A particle in a floor plan of eleven rectangles

· · · A ·
· · B C D
· · E F G
H I J K ·

The columns are 2, 3, 1, 1 and 2 wide, and the rows, from the top, 1, 4, 2 and 2 high. Bound the lowest eigenvalue λ of the continuum −∇² in the lettered region, with ψ = 0 on its walls. Where is the coarse lower bound's slack?

Bounds are rounded outwards (lower ones down, upper ones up). Gaps come from the printed bounds.

Enlarging the region lowers λ, so the enclosing 9×9 box gives λ ≥ π²(1/81 + 1/81) ≥ 0.2436. Rounding it into a disc of the same area 39 also lowers it (Faber–Krahn), so λ ≥ 2.4048²π/39 ≥ 0.4658. Along a wall-to-wall chord of length ℓ, the kinetic energy is at least π²/ℓ² per unit probability. Summed over the axis-parallel chords through a point, 1/ℓ² is 1/81 + 1/49 = 130/3969 in K; 1/64 + 1/49 = 113/3136 in J; 1/81 + 1/16 = 97/1296 in C and F; 1/64 + 1/16 = 5/64 in B and E; 1/36 + 1/16 = 13/144 in D and G; 1/49 + 1/4 = 53/196 in H and I; and no less in A. So λ ≥ 130π²/3969 ≥ 0.3232.

The inscribed 4×6 rectangle BCDEFG gives λ ≤ 13π²/144 ≤ 0.8911. A better trial state mixes the normalized ground states of two rectangles, each extended by zero: u₁ on BCDEFG (4×6, level 0.8911) and u₂ on BCEFJK (2×8, level 2.622). Where they overlap, (∫uᵢuⱼ, ∫∇uᵢ·∇uⱼ) is (0.534, 0.413) for u₁u₂. These are rounded to the safe side, and ψ = 25u₁ + u₂ has ∫ψ² ≥ 652.7 and ∫|∇ψ|² ≤ 580.2095, so λ ≤ 0.8890.

Hersch's method gives each shared edge its own number p, and adds p∫ψ² over that edge to the energy on one side and −p∫ψ² on the other, which changes nothing in total. Each rectangle then separates into intervals with these Robin coefficients at their ends (∞ at walls), and λ is at least the lowest rectangle's level. The table gives each interval's two coefficients and its ground state, with rounded constants and coordinates measured within the rectangle, and adds up the exact levels, each rounded down.

rectangle | x ends: ground state | y ends: ground state | level ≥
A | (∞, ∞): sin(πx) | (−3.01, ∞): sinh(2.99(1−y)) | 9.869 − 8.970 = 0.899
B | (∞, −0.79): sin(0.777x) | (0.26, ∞): sin(0.510(4−y)) | 0.604 + 0.260 = 0.864
C | (0.79, 0.02): cos(0.802x − 0.78) | (0.2, 3.01): sin(0.458(4−y) + 0.15) | 0.643 + 0.209 = 0.852
D | (−0.02, ∞): sin(0.772(2−x)) | (0.24, ∞): sin(0.504(4−y)) | 0.596 + 0.253 = 0.849
E | (∞, −0.68): sin(0.949x) | (0.39, −0.26): sinh(0.183y + 0.51) | 0.900 − 0.034 = 0.866
F | (0.68, 0.11): cos(0.823x − 0.69) | (1.37, −0.2): sin(0.414y + 0.29) | 0.677 + 0.171 = 0.848
G | (−0.11, ∞): sin(0.708(2−x)) | (∞, −0.24): sin(0.593y) | 0.501 + 0.351 = 0.852
H | (∞, −1.28): sinh(1.26x) | (∞, ∞): sin(πy/2) | −1.598 + 2.467 = 0.869
I | (1.28, −1.27): sinh(1.27x + 2.8) | (∞, ∞): sin(πy/2) | −1.613 + 2.467 = 0.854
J | (1.27, −0.13): sin(0.835x + 0.58) | (∞, −0.39): sin(0.397y) | 0.696 + 0.157 = 0.853
K | (0.13, ∞): sin(1.65(1−x)) | (∞, −1.37): sinh(1.36y) | 2.720 − 1.845 = 0.875

Hence λ ≥ 0.848, set by F. Subdividing tightens this. Each row below uses the optimal p on its grid for the lower bound, and Rayleigh–Ritz with piecewise biquadratic functions for the upper one. Graded parts grow as 1:3:5:… from both ends.

parts per side | numbers p | functions | lower | upper | gap/upper | time
1 | 13 | 27 | 0.853 | 0.877 | 2.7% | 8 ms
2 equal | 70 | 141 | 0.859 | 0.870 | 1.3% | 20 ms
4 equal | 316 | 633 | 0.8631 | 0.8685 | 0.62% | 40 ms
8 equal | 1336 | 2673 | 0.8654 | 0.8680 | 0.30% | 0.2 s
8 graded | 1336 | 2673 | 0.8665 | 0.8677 | 0.14% | 0.2 s
16 graded | 5488 | 10977 | 0.86726 | 0.86758 | 0.037% | 0.9 s

The certificate's 0.848 closes 95% of the gap between Faber–Krahn's 0.4658 and the upper bound 0.86758.

With undivided rectangles, the best p makes all 11 levels equal, and their Lagrange multipliers act as probabilities. On the best trial state the 11 inequalities have a total slack of 0.86758 − 0.853 ≈ 0.015. The shares, uncertified, are:

rectangle | multiplier | trial probability | slack
D | 37.2% | 38.3% | 3.5%
C | 31.1% | 31.9% | 23.0%
G | 10.6% | 10.3% | 6.4%
F | 10.5% | 9.6% | 45.4%
B | 6.9% | 7.1% | 1.5%
E | 2.7% | 2.4% | 7.4%
J | 0.5% | 0.2% | 5.7%
K | 0.4% | 0.2% | 4.8%
A | <0.1% | <0.1% | 1.4%
I | 0.1% | <0.1% | 0.9%
H | <0.1% | <0.1% | <0.1%